Boundary terms in a cluster bound for the infinite-U Hubbard model on the honeycomb lattice at n = 2/3

Spin-½ electrons move on an infinite two-dimensional lattice with sites A and B in each cell, and the operators c are projected so that no site is doubly occupied. Each cell's bonds, with the far end's cell offset in brackets, are A–B, B–A(1,0), B–A(0,1). Each site has three bonds.

  H = −Σ_bonds t T_ij,

with T_ij = Σ_σ (c†_iσ c_jσ + h.c.) and n_i = n_i↑ + n_i↓. Here t = 1. There are n = 2/3 electrons per site, or 4/3 per cell, and e is the ground-state energy per site.

Take the cluster A01 B01 A02 B10 A11 B11, with sites numbered 1 to 6 in that order. Sites are named by position, so B10 is site B of cell (1,0). Which equalities between the means of equivalent operators raise its lower bound on e most, starting from equal weights?

Bounds are rounded outwards (lower ones down, upper ones up). Gaps and percentages come from the printed numbers.

Averaging a ground state over the lattice's symmetries keeps its energy and gives equivalent terms equal means. All sites are equivalent. So if a cluster operator h has the same total coefficient, for each type of term, as one cell of H − μ Σ n_i, then 2e − (4/3)μ = ⟨h⟩, which is at least the lowest level λ of h over all sectors of particle number and Sᶻ. Each bound has its own best μ, and a cluster's means refer to a mixture of the lowest states of h with the right density. The cluster has the bonds 12 23 25 45 56. Equal weights give
  h = −0.6(T_12 + T_23 + T_25 + T_45 + T_56) − μ[(1/3)(n_1 + n_2 + n_3 + n_4 + n_5 + n_6)],
and e ≥ −0.9137 at μ ≈ 0.14. The largest sector has 90 states. Some of the means that should agree are (uncertified)
  T_12 0.661, T_25 0.403;
  n_1 0.745, n_2 0.509.

Upper bounds come from trial states. Uncorrelated sites, filled at random, have energy 0. A Fermi sea with one fixed spin direction on each site (a net spin of 0.33 per site) gives e ≤ −0.6536. Separate strips holding 11/12 of the bonds, in matrix-product states of bond dimension 120, give e ≤ −0.6549. A gap is the distance from a lower bound to −0.6549, relative to the energy 0.6549 gained over the uncorrelated sites.

If operators F and G are equivalent in the lattice, a multiple of F − G may be added to h, and the best one forces ⟨F⟩ = ⟨G⟩. Below, operators are averaged over the permutations generated by (4 6), (1 3) and (1 4)(2 5)(3 6). We write S_i for the spin at i and S_ij = ½ c†_i σ c_j + h.c. (σ being the Pauli matrices). For the five types of operator whose means disagree most, among simple ones on up to three orbitals, imposing just the most violated relation gives
  S_2·S_45 − S_1·S_23, with mean 0.454: e ≥ −0.9059;
  n_2 T_13 − n_2 T_15, with mean 0.449: e ≥ −0.9075;
  S_1·S_5 − S_1·S_3, with mean 0.359: e ≥ −0.9063;
  T_13 − T_15, with mean 0.359: e ≥ −0.9090;
  n_1 T_23 − n_1 T_25, with mean 0.330: e ≥ −0.8732.
Each step below makes such trials and keeps the best, reoptimizing all coefficients. An arrow is a translation, and ~ another symmetry.
step | F | G | their sites | ⟨F⟩, ⟨G⟩ before | both after | lower bound | its rise as a share of the starting gap
1 | n_1 T_23 | n_1 T_25 | A01 B01 A02 ~ A01 B01 A11 | 0.633, 0.303 | 0.485 | −0.8732 | 16%
2 | n_1 | n_2 | A01 ~ B01 | 0.736, 0.528 | 0.667 | −0.8197 | 21%
3 | n_2 T_46 | n_1 T_35 | B01 B10 B11 ~ A01 A02 A11 | 0.361, −0.019 | 0.070 | −0.7973 | 8.7%
4 | n_1 S_2·S_3 | n_1 S_2·S_5 | A01 B01 A02 ~ A01 B01 A11 | −0.012, −0.082 | −0.045 | −0.7882 | 3.5%
5 | S_2·S_15 | S_2·S_13 | B01 A01 A11 ~ B01 A01 A02 | −0.177, −0.217 | −0.184 | −0.7810 | 2.8%
6 | T_15 | T_13 | A01 A11 ~ A01 A02 | 0.169, 0.129 | 0.169 | −0.7792 | 0.7%
7 | S_2·S_46 | S_1·S_35 | B01 B10 B11 ~ A01 A02 A11 | 0.002, −0.021 | −0.011 | −0.7776 | 0.6%
8 | S_1·S_2 | S_2·S_5 | A01 B01 ~ B01 A11 | −0.121, −0.129 | −0.126 | −0.7769 | 0.3%
9 | S_2·S_45 | S_1·S_25 | B01 B10 A11 ~ A01 B01 A11 | −0.109, −0.118 | −0.112 | −0.7762 | 0.3%
10 | n_2 T_13 | n_2 T_15 | B01 A01 A02 ~ B01 A01 A11 | 0.095, 0.074 | 0.079 | −0.7735 | 1.0%
11 | n_2 S_1·S_5 | n_2 S_1·S_3 | B01 A01 A11 ~ B01 A01 A02 | 0.017, −0.001 | 0.009 | −0.7732 | 0.1%
12 | S_1·S_23 | S_1·S_25 | A01 B01 A02 ~ A01 B01 A11 | −0.110, −0.113 | −0.112 | −0.7731 | 0.04%

At step 2 the largest mismatch, 0.332 between n_2 T_13 and n_2 T_15, would have gained 0.0166, against 0.0535 for the one kept. Steps 1, 3, 4, 5, 6, 7, 8, 9, 10, 11 and 12 bring in operators that h did not contain. Rounded to three decimals, the final certificate, at μ = 1.153, adds to h
  0.197(n_1 T_23 − n_1 T_25) + 0.844(n_1 − n_2) + 0.26(n_2 T_46 − n_1 T_35) − 0.235(n_1 S_2·S_3 − n_1 S_2·S_5) + 0.791(S_2·S_15 − S_2·S_13) + 0.518(T_15 − T_13) + 0.039(S_2·S_46 − S_1·S_35) + 0.774(S_1·S_2 − S_2·S_5) + 0.832(S_2·S_45 − S_1·S_25) + 0.441(n_2 T_13 − n_2 T_15) + 0.061(n_2 S_1·S_5 − n_2 S_1·S_3) + 0.042(S_1·S_23 − S_1·S_25).
With 0, 1, 2, … electrons the lowest levels are about 0.00, −1.74, −3.053, −3.083, −3.084, −3.084, −2.70. The proved minimum gives e ≥ [−3.0843 + 1.153 × 4/3]/2 ≥ −0.7735. A separate certificate, not shown, has less rounded coefficients, and its own minimum over all particle numbers gives −0.7731.

Optimizing the weights of H's terms imposes 2 relations and gives −0.8292. Whole families add to that:
family | more relations | lower bound | share of that gap closed
+ S_k·S_ij | 4 | −0.7816 | 27%
+ n_k T_ij | 4 | −0.7853 | 25%
+ n_k S_i·S_j | 4 | −0.8036 | 15%
+ S_i·S_j | 2 | −0.8121 | 10%
+ T_ij | 1 | −0.8158 | 7.7%
+ n_i n_j | 2 | −0.8165 | 7.3%
+ n_k n_i n_j | 1 | −0.8165 | 7.3%
+ the families on up to two orbitals together | 5 | −0.7925 | 21%
+ the families on up to three orbitals together | 18 | −0.7714 | 33%
The single families' largest mismatches at the optimized weights are S_2·S_45 −0.066 against S_1·S_23 −0.348; n_2 T_13 0.489 against n_2 T_15 0.000; n_1 S_3·S_5 0.000 against n_2 S_4·S_6 −0.172; S_1·S_5 −0.038 against S_1·S_3 −0.279; T_13 0.589 against T_15 0.092; n_1 n_5 0.429 against n_1 n_3 0.372; n_1 n_2 n_5 0.188 against n_1 n_2 n_3 0.139.
The last row took 0.4 s from a warm start, and the twelve chosen relations reach 99% of its gain over their starting point.

Result: −0.7714 ≤ e ≤ −0.6549, a gap of 18%. The lower bound comes from adding the families on up to three orbitals together, by a separate certificate that is not shown.